Closed-form bounds for a C₁₃H₁₃ radical with one hexagon in the Hubbard model

The molecule is C₁₃H₁₃, with the SMILES [CH2]C(=C)C(=C)C(=C)c1ccccc1. Its 13 carbons, numbered in that order, have one π orbital each, and the 13 bonds are 1–2–3, 4–5, 6–7, 8–9–10–11–12–13, 2–4, 4–6, 6–8 and 8–13. The Hamiltonian is H = −t Σ hᵢⱼ + U Σ nᵢ↑nᵢ↓, where hᵢⱼ = Σσ (c†ᵢσ cⱼσ + h.c.) hops along a bond. Here t = 1 and U = 6, so energies are in units of t.

We bracket E₀, the lowest energy of this finite lattice model with 13 π electrons, from the bond graph and its spectrum. Working figures are rounded, while bounds come from interval arithmetic.

Bounds are rounded outwards (lower ones down, upper ones up), and working figures to the nearest. Gaps and percentages come from the printed bounds, and a percentage after “at least” is rounded down.

The graph is bipartite, with the seven atoms 1, 3, 4, 7, 8, 10 and 12 on one sublattice and six on the other, so by Lieb's theorem the ground state has spin 1/2. Its adjacency matrix A has one zero eigenvalue, and the others are ±x, where y = x² solves y⁶ − 13y⁵ + 61y⁴ − 129y³ + 128y² − 56y + 8 = 0. So x = 2.28825, 1.93185, 1.41421, 1, 0.87403 and 0.51764. Dropping the repulsion gives E₀ ≥ −2Σx ≥ −16.052.

At half filling the repulsion equals 3Σ(nᵢ − 1)². Give each atom all of its repulsion and half of each hop. Its d neighbours act as one orbital with hopping √d/2, so that star's lowest energy is 1.5 − √(2.25 + d). With four of degree 1, five of degree 2 and four of degree 3, E₀ ≥ −4×0.3028 − 5×0.5616 − 4×0.7913 = −7.1844.

Langer and Mattis's bound splits H − 19.5 by spin, into two copies of Tσ + 1.5Σsᵢ(nᵢσ − ½), where Tσ is one spin's hopping and sᵢ = 2nᵢ,−σ − 1 = ±1 is conserved. With s the diagonal matrix of those signs, each is at least −½tr√(A² + 2.25 − 1.5(As + sA)). Changing sign on one sublattice reverses only the last term, so by concavity it can be dropped:
E₀ ≥ 19.5 − tr√(A² + 2.25) ≈ 19.5 − 2(2.7361 + 2.4458 + 2.0616 + 1.8028 + 1.7361 + 1.5868) − 1.5 = −6.7384, and the certified bound is E₀ ≥ −6.739.

For upper bounds, let the two spins fill the negative levels of −A with opposite staggered potentials ±Δ. At Δ = 2.7, with ω = √(x² + Δ²), each eigenvalue ±x contributes −x²/ω to the hopping energy and Δ/ω to the total staggered moment.

x | eigenvalues | ω | x²/ω | Δ/ω
2.28825 | 2 | 3.53922 | 1.47945 | 0.76288
1.93185 | 2 | 3.31995 | 1.12413 | 0.81327
1.41421 | 2 | 3.04795 | 0.65618 | 0.88584
1.00000 | 2 | 2.87924 | 0.34731 | 0.93775
0.87403 | 2 | 2.83794 | 0.26918 | 0.95139
0.51764 | 2 | 2.74917 | 0.09747 | 0.98211
0.00000 | 1 | 2.70000 | 0.00000 | 1.00000

The hopping energy is −7.94744, and the moment per atom is m = 0.897422. Each atom's double occupancy is (1 − mᵢ²)/4, and uneven moments only lower the total, so this spin-density wave's repulsion is at most 19.5(1 − m²) ≈ 3.79536, and E₀ ≤ −4.152. A self-consistent unrestricted determinant reaches −4.180, with |n↑ − n↓| = 0.95 (1, 3, 5, 7), 0.89 (9, 10, 11, 12, 13), 0.85 (4, 6) and 0.84 (2, 8) on the atoms in brackets.

A product of singlets puts the six-electron ground state on the hexagon {8, 9, 10, 11, 12, 13} (at most −2.6485) and the two-electron one on 2–3, 4–5 and 6–7 (3 − √13 = −0.6056 each), and leaves one electron on atom 1. The other four bonds average to zero, so E₀ ≤ −4.465.

With the product of singlets, −6.739 ≤ E₀ ≤ −4.465, a gap of 51% of that state's binding energy from separate atoms. A matrix-product state of bond dimension 200 reaches −5.411, so at least 41% of that gap is on the upper side. The ground state is also a trial state at any other U′, with energy E₀ + (U′ − 6)D, where D = Σ⟨nᵢ↑nᵢ↓⟩. Langer and Mattis's bound is −9.789 at U′ = 3 and −3.714 at U′ = 13, so (−3.714 + 5.411)/7 ≤ D ≤ (−5.411 + 9.789)/3. The mean double occupancy D/13 therefore lies between 0.018 and 0.113.